A sum of squares for two coupled anharmonic coordinates

(a) A particle in two dimensions has H = −∇² + V with V = x⁴/4 + 4y⁴ − xy² (ħ²/2m = 1). E₀ is its lowest energy. Enclose E₀ between a sum of squares and a Gaussian.
(b) As in (a), with V = x⁴ + 4y⁴ − xy².
(c) As in (a), with V = 2x⁴ + 4y⁴ − xy².

Bounds are rounded outwards (lower ones down, upper ones up). Gaps and percentages come from the rounded numbers as printed.

(a) For any real vector field W, H = ΣAᵢ†Aᵢ + U with Aᵢ = ∂ᵢ + Wᵢ and U = V + div W − |W|². So E₀ ≥ min U.

W = (2x/3, 2y/3) has div W = 4/3 and |W|² = 4x²/9 + 4y²/9, so
  U = x⁴/4 + 4y⁴ − xy² − 4x²/9 − 4y²/9 + 4/3
    = (1/4)(x² − y²/3 − 11/9)² + (143/36)(y² − 12x/143 − 4/39)² + (1/6)(xy − y)² + (119/858)(x − 88/357)² + 433/476
and E₀ ≥ 433/476 > 0.90.

W = (x/2, 3y/2) has div W = 2 and |W|² = x²/4 + 9y²/4, so
  U = x⁴/4 + 4y⁴ − xy² − x²/4 − 9y²/4 + 2
    = (1/4)(x² − 2y²/5 − 9/10)² + (99/25)(y² − 5x/66 − 263/792)² + (1/5)(xy − y)² + (39/220)(x − 263/468)² + 458/351
and E₀ ≥ 458/351 > 1.30.

W = (x/2 − 1/4, 3y/2) has div W = 2 and |W|² = x²/4 + 9y²/4 − x/4 + 1/16, so
  U = x⁴/4 + 4y⁴ − xy² − x²/4 − 9y²/4 + x/4 + 31/16
    = (1/4)(x² − 7/10)² + 4(y² − x/8 − 23/80)² + (3/80)(x − 1/2)² + y²/20 + 59/40
and E₀ ≥ 59/40 > 1.47.

W = (3x/5 − 4y²/5, 7y/5) has div W = 2 and |W|² = 16y⁴/25 − 24xy²/25 + 9x²/25 + 49y²/25, so
  U = x⁴/4 + 84y⁴/25 − xy²/25 − 9x²/25 − 49y²/25 + 2
    = (1/4)(x² − 37/50)² + (84/25)(y² − x/168 − 33/112)² + (83/8400)(x − 99/166)² + y²/50 + 325337/207500
and E₀ ≥ 325337/207500 > 1.56.

Upper bound. Let ψ² be Gaussian with variances (α, β) and mean (x₀, 0), so that its kinetic energy is 1/(4α) + 1/(4β). Here ⟨V⟩ = x₀⁴/4 + 3x₀²α/2 + 3α²/4 + 12β² − x₀β. With α = 1/2, β = 1/4 and x₀ = 1/4, E₀ ≤ (1/2 + 1) + (241/1024 + 3/4 − 1/16) = 2481/1024 < 2.43.

So 1.56 ≤ E₀ ≤ 2.43, a gap of 37% of the zero-point energy (2.33). Numerically (uncertified) E₀ ≈ 2.329. On the same scale the lower bounds 0.90, 1.30, 1.47 and 1.56 miss it by 61%, 44%, 37% and 33%, and the upper by 4.3%.

(b) W = (x, y) has div W = 2 and |W|² = x² + y², so
  U = x⁴ + 4y⁴ − xy² − x² − y² + 2
    = (x² − y²/4 − 1/2)² + (63/16)(y² − 2/9)² + (1/2)(xy − y)² + 14/9
and E₀ ≥ 14/9 > 1.55.

W = (x − 1/8, 3y/2) has div W = 5/2 and |W|² = x² + 9y²/4 − x/4 + 1/64, so
  U = x⁴ + 4y⁴ − xy² − x² − 9y²/4 + x/4 + 159/64
    = (x² − 7/12)² + 4(y² − x/8 − 9/32)² + (5/48)(x − 3/20)² + 5257/2880
and E₀ ≥ 5257/2880 > 1.82.

Upper bound. Here ⟨V⟩ = x₀⁴ + 6x₀²α + 3α² + 12β² − x₀β. With α = 2/5, β = 1/5 and x₀ = 0, E₀ ≤ (5/8 + 5/4) + (12/25 + 12/25) = 567/200 < 2.84.

So 1.82 ≤ E₀ ≤ 2.84, a gap of 37% of the zero-point energy (2.73). Numerically (uncertified) E₀ ≈ 2.734. On the same scale the lower bounds 1.55 and 1.82 miss it by 43% and 33%, and the upper by 3.9%.

(c) W = (3x/2, 3y/2) has div W = 3 and |W|² = 9x²/4 + 9y²/4, so
  U = 2x⁴ + 4y⁴ − xy² − 9x²/4 − 9y²/4 + 3
    = 2(x² − 11/16)² + 4(y² − x/8 − 9/32)² + (7/16)(x − 9/28)² + 1517/896
and E₀ ≥ 1517/896 > 1.69.

W = (x, 3y/2) has div W = 5/2 and |W|² = x² + 9y²/4, so
  U = 2x⁴ + 4y⁴ − xy² − x² − 9y²/4 + 5/2
    = 2(x² − 3/8)² + 4(y² − x/8 − 9/32)² + (7/16)(x − 9/28)² + 13/7
and E₀ ≥ 13/7 > 1.85.

W = (7x/6 − 1/6, 5y/3) has div W = 17/6 and |W|² = 49x²/36 + 25y²/9 − 7x/18 + 1/36, so
  U = 2x⁴ + 4y⁴ − xy² − 49x²/36 − 25y²/9 + 7x/18 + 101/36
    = 2(x² − 29/72)² + 4(y² − x/8 − 25/72)² + (3/16)(x + 1/9)² + 575/288
and E₀ ≥ 575/288 > 1.99.

Upper bound. Here ⟨V⟩ = 2x₀⁴ + 12x₀²α + 6α² + 12β² − x₀β. With α = 1/4, β = 1/4 and x₀ = 0, E₀ ≤ (1 + 1) + (3/8 + 3/4) = 25/8 < 3.13.

So 1.99 ≤ E₀ ≤ 3.13, a gap of 38% of the zero-point energy (3.01). Numerically (uncertified) E₀ ≈ 3.013. On the same scale the lower bounds 1.69, 1.85 and 1.99 miss it by 44%, 39% and 34%, and the upper by 3.9%.